Bounds on the pair-binding energy of a seven-site cluster with 10 bonds in the attractive Hubbard model

The seven sites have one orbital each, and the 10 bonds are 1–2–…–7, 1–4, 2–4, 2–5 and 5–7. The Hamiltonian is H = −t Σ hᵢⱼ + U Σ nᵢ↑nᵢ↓, where hᵢⱼ = Σσ (c†ᵢσ cⱼσ + h.c.) hops along a bond. Here t = 1 and U = −6, so energies are in units of t.

E(N) is the lowest energy of this finite lattice model with N electrons and any spin. We bound Δ = E(6) + E(4) − 2E(5).

Bounds are rounded outwards (lower ones down, upper ones up). Differences and percentages come from the printed numbers.

The one-electron levels are −3.161, −1.692, 0, 0.692, 1 (twice) and 2.161, so five free electrons leave an open shell, with one in the orbital at 0. Site by site, the frontier orbital is (0.71, 0, −0.71, 0, 0, 0, 0) at 0.

energy | N = 4 | N = 5 | N = 6 | second difference
free electrons | −9.706 | −9.706 | −9.706 | 0.000
least interaction energy | −12 | −12 | −18 | −6
best determinant found (upper bounds) | −14.538 | −16.200 | −20.879 | −3.017
Lanczos vector (upper bounds) | −15.925 | −17.294 | −21.869 | −3.206

The Lanczos vectors have spins 0, 1/2 and 0. To prove Δ < 0, a lower bound on E(5) must exceed the mean of its neighbours' upper bounds, −18.897. For each N we minimize ⟨H⟩ over moments for which ⟨A†B⟩ is a positive semidefinite matrix and ⟨A†(Σnᵢ − N)⟩ = 0, averaging over the eight permutations of the sites that preserve H, and verify the dual solution in interval arithmetic. For N = 5 every multiplet has a member with total Sᶻ = ½, so that is fixed too. At odd N, operators that lead to an impossible sector are set to annihilate the state. Rung 0 draws A and B from 1, cᵢσ, nᵢ, nᵢ↑nᵢ↓, cᵢ↑cᵢ↓ and the spins Sᵢ, and each later rung adds a family, all together with adjoints, spin-rotated images and i ↔ j.

rung | added | most moments | seconds | E(4) ≥ | E(5) ≥ | E(6) ≥ | Δ ≥ | Δ ≤
0 | – | 120 | 0.2 | −21.706 | −21.706 | −27.706 | −14.824 | 5.618
1 | nᵢ↓cᵢ↑ on the 7 sites | 168 | 0.1 | −16.310 | −18.364 | −22.643 | −4.365 | −1.066
2 | c†ⱼ↓cᵢ↑cᵢ↓ on the 10 bonds | 348 | 0.2 | −16.153 | −17.867 | −22.451 | −4.016 | −2.060
3 | nᵢcⱼ↑ on the 10 bonds | 562 | 0.4 | −15.974 | −17.561 | −21.983 | −3.369 | −2.672
4 | c†ᵢσ cⱼσ′ and cᵢσ cⱼσ′ on the 10 bonds | 730 | 0.8 | −15.970 | −17.535 | −21.980 | −3.362 | −2.724
5 | c†ₖ↓cᵢ↑cᵢ↓ on the 7 pairs i, k two bonds apart | 912 | 1.2 | −15.951 | −17.504 | −21.944 | −3.307 | −2.786
6 | nᵢcₖ↑ on the 7 pairs i, k two bonds apart | 1046 | 1.8 | −15.945 | −17.478 | −21.926 | −3.283 | −2.838
7 | Sᶻᵢcⱼ↑ + S⁻ᵢcⱼ↓ on the 10 bonds | 1430 | 3.6 | −15.936 | −17.392 | −21.906 | −3.254 | −3.010
8 | the spin-½ parts of c†cc, one factor per site, on the 14 connected triples | 2449 | 23 | −15.927 | −17.320 | −21.884 | −3.223 | −3.154

Rung 1 is the first to prove Δ < 0, so no chemical potential makes N = 5 the ground state. Moving one electron between two separate copies that hold 5 each lowers their total energy by 3.154 to 3.223. Rung 8 shows that the determinants' −3.017 is too high. The last brackets on the three energies are 0.002, 0.026 and 0.015 wide, which makes that on Δ 0.069 wide, or 2.2% of the trial states' |Δ|.

Rung 8 gives these bounds when it is told less about the sector. With only the mean number fixed, it admits an equal mixture of 4 and 6 electrons, so no list of operators could prove Δ < 0.

rung 8 with | E(4) ≥ | E(5) ≥ | E(6) ≥ | Δ ≥ | Δ ≤
no condition on Sᶻ | −15.927 | −18.842 | −21.884 | −3.223 | −0.110
only ⟨Σnᵢ⟩ = N | −15.927 | −18.918 | −21.885 | −3.224 | 0.042

These are some of the last rung's uncertified moments, with the symmetry-averaged trial states' in brackets.

moment | N = 4 | N = 5 | N = 6
⟨n₁⟩ | 0.261 (0.260) | 0.920 (0.967) | 1.329 (1.351)
⟨n₂⟩ | 0.697 (0.698) | 0.517 (0.509) | 0.590 (0.585)
⟨n₅⟩ | 0.614 (0.613) | 0.800 (0.748) | 0.761 (0.755)
⟨n₆⟩ | 0.735 (0.736) | 0.663 (0.649) | 0.700 (0.686)
Σ⟨nᵢ↑nᵢ↓⟩ | 1.450 (1.450) | 1.675 (1.654) | 2.492 (2.489)

Around other electron numbers, rung 8 gives:

N | E(N) ≥ | E(N) ≤ | Δ ≥ | trial Δ | Δ ≤
2 | −8.682 | −8.681 | – | – | –
3 | −11.033 | −11.032 | −2.545 | −2.542 | −2.540
4 | −15.927 | −15.925 | 3.497 | 3.524 | 3.528
5 | −17.320 | −17.294 | −3.223 | −3.206 | −3.154
6 | −21.884 | −21.869 | 3.173 | 3.215 | 3.245
7 | −23.245 | −23.229 | −2.885 | −2.854 | −2.822
8 | −27.459 | −27.443 | 3.219 | 3.247 | 3.279
9 | −28.422 | −28.410 | – | – | –